Eight spin-½ electrons on Haldane's sphere at 2l = 16 with Coulomb repulsion in the n = 1 level, total spin 0

N = 8 spin-½ electrons share the 17 orbitals of one Landau level on a sphere, a finite shell with l = 8. That is one flux quantum below the value 2l = (5/2) N − 3 of Halperin's singlet ν = 2/5 state. With n_m the number of pairs of angular momentum 2l − m (spin triplets for odd m, singlets otherwise), and Haldane's pseudopotentials V_m as coefficients,
H = 0.7048 n₀ + 0.4909 n₁ + 0.5534 n₂ + 0.3909 n₃ + 0.332 n₄ + 0.2974 n₅ + 0.2741 n₆ + 0.2572 n₇ + 0.2444 n₈ + 0.2345 n₉ + 0.2269 n₁₀ + 0.2208 n₁₁ + 0.2162 n₁₂ + 0.2127 n₁₃ + 0.2101 n₁₄ + 0.2085 n₁₅ + 0.2077 n₁₆.
These are the rounded values for 1/r (in units of e²/εℓ) in the n = 1 Landau level, with r the chord in magnetic lengths ℓ and radius √7. There is no neutralizing background. Bound the lowest energy E with total spin S = 0.

Bounds are rounded outwards (lower ones down, upper ones up), and the certificate's constant down. Gaps come from the printed numbers.

The 17 numbers n_m ≥ 0 sum to 28, of which S(S + 1)/2 + 3N(N − 2)/8 = 18 are triplets. Spread evenly over the pair states they give 10.192, the mean energy of all 1,456,560 states with S = S_z = 0. The best S = 0 vector in 177,232 occupation states (41 s) gives E ≤ 8.813. Gaps to the upper bound are given as shares of the 1.379 gained below that mean.

Minimizing ⟨H⟩ over mean n_m, under conditions that every state obeys, bounds E from below. The rank-k density multipole has the square G_k = 8 + 2 Σ R_k(m) n_m ≥ 0, where the 6j symbol in R_k(m) = 17(−1)^m{8 8 16−m; 8 8 k} makes it a polynomial in x = (16 − m)(17 − m)/144 − 1: R₁ = x, R₂ = (144 x² + x − 48)/95. The spin density gives G′_k = 24 + 2 (Σ_triplet − 3 Σ_singlet) R_k n_m ≥ 0.
With G₁ alone, the minimum 8.075 has n₅ = 368/21, n₆ = 10 and n₇ = 10/21, where R₁ ≈ −0.083, −0.236, −0.375 and G₁ = 0.
With G₁ and G₂ alone, the minimum 8.622 has n₁ = 250/81, n₄ ≈ 4.79, n₅ ≈ 14.91 and n₁₆ ≈ 5.21, where R₂ ≈ 0.175, −0.494, −0.496, 1.000 and G₁ = G₂ = 0.
With G₁, …, G₃ alone, the minimum 8.626 has n₁ ≈ 3.53, n₄ ≈ 3.05, n₅ ≈ 14.47, n₆ ≈ 2.03 and n₁₆ ≈ 4.92, where R₃ ≈ −0.246, −0.145, 0.110, 0.316, −1.000 and G₁ = G₂ = G₃ = 0.
With G₁, …, G₅ alone, the minimum 8.634 has n₁ ≈ 3.29, n₄ ≈ 4.71, n₅ ≈ 14.33, n₁₂ ≈ 0.305, n₁₃ ≈ 0.381 and n₁₄ ≈ 4.99, where R₅ ≈ −0.456, 0.224, −0.101, 0.281, −0.039, −0.436 and G₁ = G₂ = G₃ = G₅ = 0.
Each row gives the bound, and the multipole that its minimum violates most (relative to its constant term), both from unrounded n_m.
conditions | E ≥ | gap | worst multipole | time
G_k, k ≤ 1 | 8.075 | 54% | G₂ = −18 | 1 ms
G_k, k ≤ 2 | 8.622 | 14% | G₁₁ = −11 | 2 ms
G_k, k ≤ 3 | 8.626 | 14% | G₁₁ = −9.4 | 2 ms
G_k, k ≤ 4 | 8.626 | 14% | G₁₁ = −9.4 | 3 ms
G_k, k ≤ 5 | 8.634 | 13% | G₆ = −3.6 | 4 ms
G_k, k ≤ 6 | 8.639 | 13% | G₁₁ = −6.2 | 4 ms
G_k, k ≤ 8 | 8.641 | 12% | all ≥ 0 | 5 ms
all G_k, G′_k | 8.641 | 12% | all ≥ 0 | 30 ms
Onsager's choice, subtracting the potential's own multipole expansion, gives 7.832 (gap 71%).

A rounded certificate for the full linear program subtracts
0.1015 G₁ + 0.0347 G₂ + 0.0034 G₃ + 0.0035 G₅ + 0.0031 G₆ + 0.0009 G₇
from H, leaving the constant −1.17680 and pair energies ≥ 0.35052. So E ≥ 28·0.35052 − 1.17680 ≥ 8.637. The best trial state's excess of 0.176 over that sits, by unrounded values, in G₂ (30%), n₃ (24%), G₃ (17%), G₅ (10%), G₆ (8%) and n₂ (4%), with the other 7% in smaller terms. The unrounded certificate, which isn't printed, proves the stronger 8.641.

For cubic O, O†O + OO† has no three-body part, so it constrains the n_m too. Its positivity for O = a†a†a† (T1: 42 blocks up to 6×6, 80 ms) leaves the bound as it is. Adding O = a†a†a (T2: 48 blocks up to 17×17, 0.2 s) gives 8.734 (gap 5.7%). In all, 8.734 ≤ E ≤ 8.813, with the lower bound from the run with T2, whose own certificate isn't printed.

The mean n_m for m ≤ 9 at each optimum, and the structure factor from all the unrounded n_m (uncertified):
m | x | spread evenly | linear program | + T1, T2 | best trial
0 | 0.89 | 2.16 | 0 | 0.00 | 0.004
1 | 0.67 | 4.10 | 3.19 | 4.51 | 4.33
2 | 0.46 | 1.90 | 0 | 0.00 | 0.05
3 | 0.26 | 3.57 | 0 | 1.24 | 3.19
4 | 0.08 | 1.63 | 6.23 | 4.06 | 2.88
5 | −0.08 | 3.04 | 12.33 | 5.32 | 3.90
6 | −0.24 | 1.37 | 0 | 1.77 | 1.88
7 | −0.38 | 2.51 | 0 | 2.85 | 3.10
8 | −0.50 | 1.11 | 0 | 2.06 | 2.21
9 | −0.61 | 1.99 | 1.14 | 2.02 | 1.69
G_k/8 for k = 1, …, 12, linear program: 0, 0, 0, 3.08, 0, 0, 0, 2.18, 1.68, 0.62, 0.44, 0.34.
+ T1, T2: 0.00, 0.06, 1.20, 1.09, 0.43, 0.32, 0.52, 1.05, 1.24, 1.00, 0.83, 0.81.
Best trial: 0.00, 0.19, 1.06, 0.89, 0.61, 0.59, 0.58, 0.76, 0.92, 0.94, 0.85, 0.81.

The same conditions, spin by spin:
S | E ≥ | E ≤
0 | 8.734 | 8.813
1 | 8.734 | 8.821
2 | 8.735 | 8.830
3 | 8.738 | 8.826
4 | 8.752 | 8.823
No spin is excluded for the ground state. A Zeeman term −B S_z forces S = 4 when B > 0.085.